12 particles with the Gaussian core exp(−2r²) in a periodic 3D cell

12 identical classical particles lie in a periodic cell of volume 12, which is the primitive cell of an fcc lattice. They and their images interact by v(r) = exp(−2r²). Enclose e₀, the least value of the energy per particle e.

Bounds, including those on the frustration, are rounded outwards (lower ones down, upper ones up). Gaps come from the printed bounds.

The edges are 2.57, 2.57, 2.57, and the wave exp(2πik·x) with indices (n₁ n₂ n₃) has k² = q/13.208, where q = 3n₁² + 3n₂² + 3n₃² − 2n₁n₂ − 2n₁n₃ − 2n₂n₃. Take Ewald's split v = s + w with w = v and s = 0, as this Gaussian is wide, and let a hat denote the Fourier transform. Then e = b + ½ Σ s(r) + ½ Σ m ŵ(k). The first sum is over a particle's partners and images, averaged over particles, and the second over k ≠ 0, with m = |Σ exp(2πik·x)|²/144. The constant is b = [ŵ(0) − w(0)]/2 = 0.48435. Both sums are nonnegative, so e₀ ≥ 0.4843.

A Bravais lattice fits if its reciprocal basis has integer indices with determinant ±12. The best found are:
basis | q | first three r (partners) | ½ Σ m ŵ | e, at most
(1 0 2) (2 2 0) (2 −1 0) | 11, 16, 19 | 0.958 (2), 1.027 (2), 1.113 (2) | 0.0429 | 0.5273
(1 0 2) (0 2 2) (2 2 0) | 11, 16, 16 | 0.958 (4), 1.211 (2), 1.285 (6) | 0.0456 | 0.5300
(0 2 0) (2 0 0) (1 2 3) | 12, 12, 20 | 0.857 (2), 1.133 (4), 1.285 (4) | 0.0511 | 0.5355
(0 2 0) (2 2 2) (1 0 −2) | 12, 12, 19 | 0.857 (2), 1.133 (4), 1.285 (6) | 0.0513 | 0.5357
The best of 304 numerical descents is lower by 0.0034. A particle's nearest partners average 6 at 1.02 and 6 at 1.28, and its verified energy gives e₀ ≤ 0.5239.

Following Delsarte and Yudin, move a function g(x) = Σ g_k cos(2πk·x)/12 from the first sum to the second. Both stay nonnegative if g lies below s summed over images and g_k ≥ −ŵ(k), and the bound rises by [g₀ − g(0)]/2. Linear programs find g, and Taylor bounds on boxes prove the inequality. Gaps are relative to the 0.0396 between b and the upper bound. Unused waves have g_k = 0, so their ½ Σ m ŵ is dropped, which is listed for the best trial on the same scale. The relaxed (dual) optimum can give an unused wave an impossible m ≤ −0.002, and the first with k² < 5.5 is named.
q up to | waves | lower bound | gap | dropped | violated | seconds
4 | 14 | no gain | – | 100% | – | 0.06
8 | 26 | no gain | – | 100% | – | 0.06
16 | 64 | 0.5052 | 47% | 9.0% | m(3 3 2) = −0.18 | 0.3
32 | 180 | 0.5150 | 22% | under 0.1% | m(4 3 2) = −0.12 | 0.3
48 | 338 | 0.5169 | 18% | under 0.1% | m(5 3 3) = −0.049 | 0.8
64 | 536 | 0.5170 | 17% | under 0.1% | – | 1.4
So 0.5170 ≤ e₀ ≤ 0.5239.

Some waves of the best certificate, with m averaged over those related by symmetry (uncertified; 0 means zero within the solvers' tolerance):
indices | number | q | k | ŵ | ŵ + g_k | m, relaxed | m, trial
(1 1 1) | 8 | 3 | 0.477 | 0.642 | 0.528 | 0 | 8×10⁻⁶
(1 1 0) | 6 | 4 | 0.550 | 0.442 | 0.342 | 0 | 0
(2 1 1) | 12 | 8 | 0.778 | 0.0991 | 0.0471 | 0 | 0
(2 2 1) | 24 | 11 | 0.913 | 0.0323 | 0.0016 | 0 | 0.050
(2 2 2) | 8 | 12 | 0.953 | 0.0222 | 0 | 0.23 | 0.065
(2 2 0) | 6 | 16 | 1.101 | 0.00499 | 0 | 0.39 | 0.72
(3 2 2) | 24 | 19 | 1.199 | 0.00163 | 0 | 0.23 | 0.18
(3 2 1) | 24 | 20 | 1.231 | 0.00112 | 0 | 0.12 | 0
(3 3 2) | 24 | 24 | 1.348 | 0.000251 | 0.00072 | 0 | 0
Over all waves, and from unrounded values, the trial's ½ Σ (ŵ + g_k) m is 24% of the gap, with 14% from (2 2 1), and its pairs' s − g is the rest.

The infinite bcc crystal has e = 0.50793. This cell provably frustrates it, by between 0.0090 and 0.016 per particle.